Charge transfer with three strictly correlated electrons on 7 sites of a Lieb lattice

A finite lattice model has three electrons, at most two per site. The sites are A (2,0), B (0,1), C (1,1), D (2,1), E (3,1), F (4,1), G (5,1):

      A
  B C D E F G

The Coulomb pair energy 60/r is rounded to w = 60, 42, 30, 27, 20, 19, 15, 12 at squared distances r² = 1, 2, 4, 5, 9, 10, 16, 25. A pair on one site has w = 120. For 0 ≤ x ≤ 0.8 the mean occupations are ρ = A 0.2, B x, C x, D 0.3, E 0.8 − x, F 0.7, G 1 − x. A plan is a mixture of configurations (lists of occupied sites) with these means, and V(x) is the least mean repulsion of any plan.

The pair energies are
    A   B   C   D   E   F   G
A 120  27  42  60  42  27  19
B     120  60  30  20  15  12
C         120  60  30  20  15
D             120  60  30  20
E                 120  60  30
F                     120  60
G                         120

Lower bounds. For a potential u on the sites, let c be the least of repulsion minus summed u over the 77 configurations. Averaging over a plan gives V(x) ≥ c + Σ u_i ρ_i(x), a line of slope u_B + u_C − u_E − u_G. Each u below is optimal at the stated x, and a configuration that attains c is in brackets.
1. At x = 0, u = (29, 0, 13, 48, 88, 88, 55) has c = 91 − 172 = −81 (AEG) and Σuρ = 207.2 − 130x, so V ≥ 126.2 − 130x.
2. At x = 0.8, u = (47, 53, 86, 66, 28, 13, 0) has c = 129 − 186 = −57 (ABC) and Σuρ = 60.7 + 111x, so V ≥ 3.7 + 111x.
3. Lines 1 and 2 cross at x ≈ 0.51, where u = (1, 7, 27, 7, 0, 20, 7) has c = 69 − 28 = 41 (ABF) and Σuρ = 23.3 + 27x, so V ≥ 64.3 + 27x.
4. Lines 1 and 3 cross at x ≈ 0.39, where u = (24, 0, 15, 30, 50, 70, 35) has c = 69 − 94 = −25 (ABF) and Σuρ = 137.8 − 70x, so V ≥ 112.8 − 70x.
5. Lines 2 and 3 cross at x ≈ 0.72, where u = (29, 35, 68, 48, 28, 13, 0) has c = 89 − 110 = −21 (ACF) and Σuρ = 51.7 + 75x, so V ≥ 30.7 + 75x.
6. Lines 1 and 4 cross at x ≈ 0.22, where u = (29, 0, 13, 33, 73, 88, 55) has c = 91 − 157 = −66 (AEG) and Σuρ = 190.7 − 115x, so V ≥ 124.7 − 115x.
7. Lines 4 and 6 cross at x ≈ 0.26, where u = (29, 0, 13, 33, 55, 70, 37) has c = 69 − 99 = −30 (ABF) and Σuρ = 145.7 − 79x, so V ≥ 115.7 − 79x.
8. Lines 4 and 7 cross at x ≈ 0.32, where u = (26, 0, 15, 30, 52, 72, 37) has c = 69 − 98 = −29 (ABF) and Σuρ = 143.2 − 74x, so V ≥ 114.2 − 74x.

Upper bounds. At both ends, and wherever the highest line changes, a plan attains it:
x = 0: 0.5 EFG + 0.2 AEG + 0.2 DFG + 0.1 DEG costs 0.5·150 + 0.2·91 + 0.2·110 + 0.1·110 = 126.2.
Lines 1 and 6, x = 1.5/15 = 0.1: 0.3 DFG + 0.3 EFG + 0.2 AEG + 0.1 BEF + 0.1 CEG costs 0.3·110 + 0.3·150 + 0.2·91 + 0.1·95 + 0.1·75 = 113.2.
Lines 6 and 7, x = 9/36 = 0.25: 0.3 DFG + 0.25 BEF + 0.25 CEG + 0.15 AFG + 0.05 AEG costs 0.3·110 + 0.25·95 + 0.25·75 + 0.15·106 + 0.05·91 = 95.95.
Lines 7 and 8, x = 1.5/5 = 0.3: 0.3 CEG + 0.3 DFG + 0.2 BEF + 0.1 ABF + 0.1 AFG costs 0.3·75 + 0.3·110 + 0.2·95 + 0.1·69 + 0.1·106 = 92.
Lines 8 and 4, x = 1.4/4 = 0.35: 0.3 CEG + 0.3 DFG + 0.2 ABF + 0.15 BEF + 0.05 CFG costs 0.3·75 + 0.3·110 + 0.2·69 + 0.15·95 + 0.05·95 = 88.3.
Lines 4 and 3, x = 48.5/97 = 0.5: 0.3 BDF + 0.3 CEG + 0.2 ABF + 0.2 CFG costs 0.3·75 + 0.3·75 + 0.2·69 + 0.2·95 = 77.8.
Lines 3 and 5, x = 33.6/48 = 0.7: 0.4 BCF + 0.2 ACF + 0.2 BDG + 0.1 BDF + 0.1 CEG costs 0.4·95 + 0.2·89 + 0.2·62 + 0.1·75 + 0.1·75 = 83.2.
Lines 5 and 2, x = 27/36 = 0.75: 0.45 BCF + 0.2 ACF + 0.2 BDG + 0.05 BCE + 0.05 BDF + 0.05 CDG costs 0.45·95 + 0.2·89 + 0.2·62 + 0.05·110 + 0.05·75 + 0.05·95 = 86.95.
x = 0.8: 0.5 BCF + 0.1 ABC + 0.1 ACF + 0.1 BDF + 0.1 BDG + 0.1 CDG costs 0.5·95 + 0.1·129 + 0.1·89 + 0.1·75 + 0.1·62 + 0.1·95 = 92.5.
Mixing neighbouring plans attains it in between, so V is exact throughout. Its greatest sag below its end-to-end chord is 27.34, and relative to that the largest gap was 65% with 2 lines, 38% with 3, 6.8% with 4 or 5, 1.9% with 6 and 0.41% with 7.

At a kink two potentials are optimal, so their difference stops a combination of counts n from fluctuating:
x | slope | in every optimal plan
0.1 | −130 → −115 | n(DE) = 1
0.25 | −115 → −79 | n(EFG) = 2
0.3 | −79 → −74 | 5n(CF) + 3n(BG) = 8
0.35 | −74 → −70 | n(BCD) = 1
0.5 | −70 → 27 | 62n(C) + 57n(B) + 27n(AD) + 22n(G) = 84, and also n(BC) = 1
0.7 | 27 → 75 | 13n(CD) − 35n(FG) = −22
0.75 | 75 → 111 | n(EFG) = 1
For any bias b between −70 and 27, V(x) − bx is least at x = 0.5.